³²S in the s1/2–d3/2 shell model with a surface delta force, spin 4

³²S is modelled as two protons and two neutrons outside an inert ²⁸Si core, in the finite basis of the orbits 1s1/2 and 0d3/2 at ε = 0 and 1.3 MeV. They interact only through the surface delta force −4πA δ(Ω₁₂), with all radial integrals set to 1 and A = 0.3 MeV for pairs of isospin 0 and 0.5 MeV for isospin 1. Bound E, the lowest of the 4 levels with spin I = 4.

Bounds are rounded outwards (lower ones down, upper ones up). Gaps come from the printed numbers, and each set of other percentages is rounded to sum to 100%, counting any unlisted rest.

Diagonal elements of the interaction V, in MeV:
s1/2–s1/2, J = 0, 1: −0.50, −0.30
s1/2–d3/2, J = 1, 2: −0.60, −0.36 (T = 0) and 0, −0.40 (T = 1)
d3/2–d3/2, J = 0…3: −1.00, −0.36, −0.20, −0.36
Between J = 0 pairs in s1/2, d3/2, V ≈ [−0.50, −0.71; −0.71, −1.00].

Average over all determinants of protons (s1/2)², neutrons (s1/2)². Pair counts times means of the unrounded V, isospin 0 then 1, are 3·(−0.300) + 3·(−0.500) for s1/2–s1/2. With Σε = 0, this centroid, taken without regard to spin, is −2.40.

H is the sum over 6 pairs of V + (ε₁ + ε₂)/3, whose lowest eigenvalues, with their (J, T), are at least −1.048 (0, 1), −0.411 (1, 0), −0.257 (1, 0) and −0.075 (2, 1). So E ≥ 6·(−1.048) ≥ −6.29. By Yang's bound one pair state holds at most 4·10/(2·12) = 5/3 pairs, so filling the multiplets gives E ≥ 5·(−1.048) + 1·(−0.411) ≥ −5.66.

Minimizing ⟨H⟩ over two-body density matrices that obey necessary conditions gives a lower bound. Coupled to good angular momentum, the matrix has 15 entries, with ⟨I²⟩ = 20 (which fixes the spin only on average). D, Q and G require ⟨O†O⟩ ≥ 0 for O = aa, a†a† and a†a, and T1 and T2 require ⟨O†O + OO†⟩ ≥ 0 for a†a†a† and a†a†a, in blocks labelled by the rank and isospin of O. Where a row's optimum clearly violates a block not yet imposed, one is named.
conditions | blocks, largest size | E ≥ | gap | violated eigenvalue | time
D | 6, 3 | −0.7076 | 57% | G(1, 0): −0.66 | 20 ms
DQ | 12, 3 | −0.7076 | 57% | G(1, 0): −0.66 | 20 ms
DG | 14, 4 | 0.0689 | 5.0% | T2(1/2, 1/2): −0.10 | 30 ms
DQG | 20, 4 | 0.0689 | 5.0% | T2(1/2, 1/2): −0.10 | 40 ms
+T1 | 27, 5 | 0.0739 | 4.7% | T2(1/2, 1/2): −0.093 | 40 ms
+T2 | 36, 17 | 0.1445 | 0.0067% | – | 90 ms
From above, diagonalization (4 states, 5 ms) gives 0.1446. So 0.1445 ≤ E ≤ 0.1446 MeV, with the lower bound from the +T2 row, whose own certificate isn't printed. Gaps to that upper bound are shares of 1.50 MeV, the depth of V's lowest eigenvalue.

In the trial state, the DQG certificate's squares make up its gap of 0.0757 MeV (G 93%, D 7%). Of its 8 G blocks, these matter most. Listed, from unrounded values, are the lowest eigenvalue at the DQ optimum, the MeV lost if the block is dropped, its squares' value in the trial state, and the main transitions in its leading square.
block | eigenvalue | loss | value | transitions
(0, 1) | −0.50 | 0.21 | 0.02 | 97% d3/2→d3/2
(1, 0) | −0.66 | 0.15 | 0.05 | 55% d3/2→s1/2, 25% d3/2→d3/2, 11% s1/2→s1/2

The orbits' occupations (uncertified), and the number of pairs in the fullest J = 0 isotriplet:
optimum | s1/2 | d3/2 | pairs
DQ | 1.33 | 2.67 | 2.50
DQG | 1.76 | 2.24 | 0.28
+T1 | 1.78 | 2.22 | 0.22
+T2 | 1.86 | 2.14 | <0.001
diagonalization | 1.86 | 2.14 | 0

The lowest level of each of these spins, with the same H, has these two lower bounds and upper bound:
I | DQG | +T2 | E ≤
0 | −3.28 | −3.21 | −3.20
2 | −2.48 | −2.27 | −1.92
4 | 0.06 | 0.14 | 0.15
Above the I = 0 level, I = 2 lies at 0.93 to 1.29 and I = 4 lies at 3.34 to 3.36 MeV.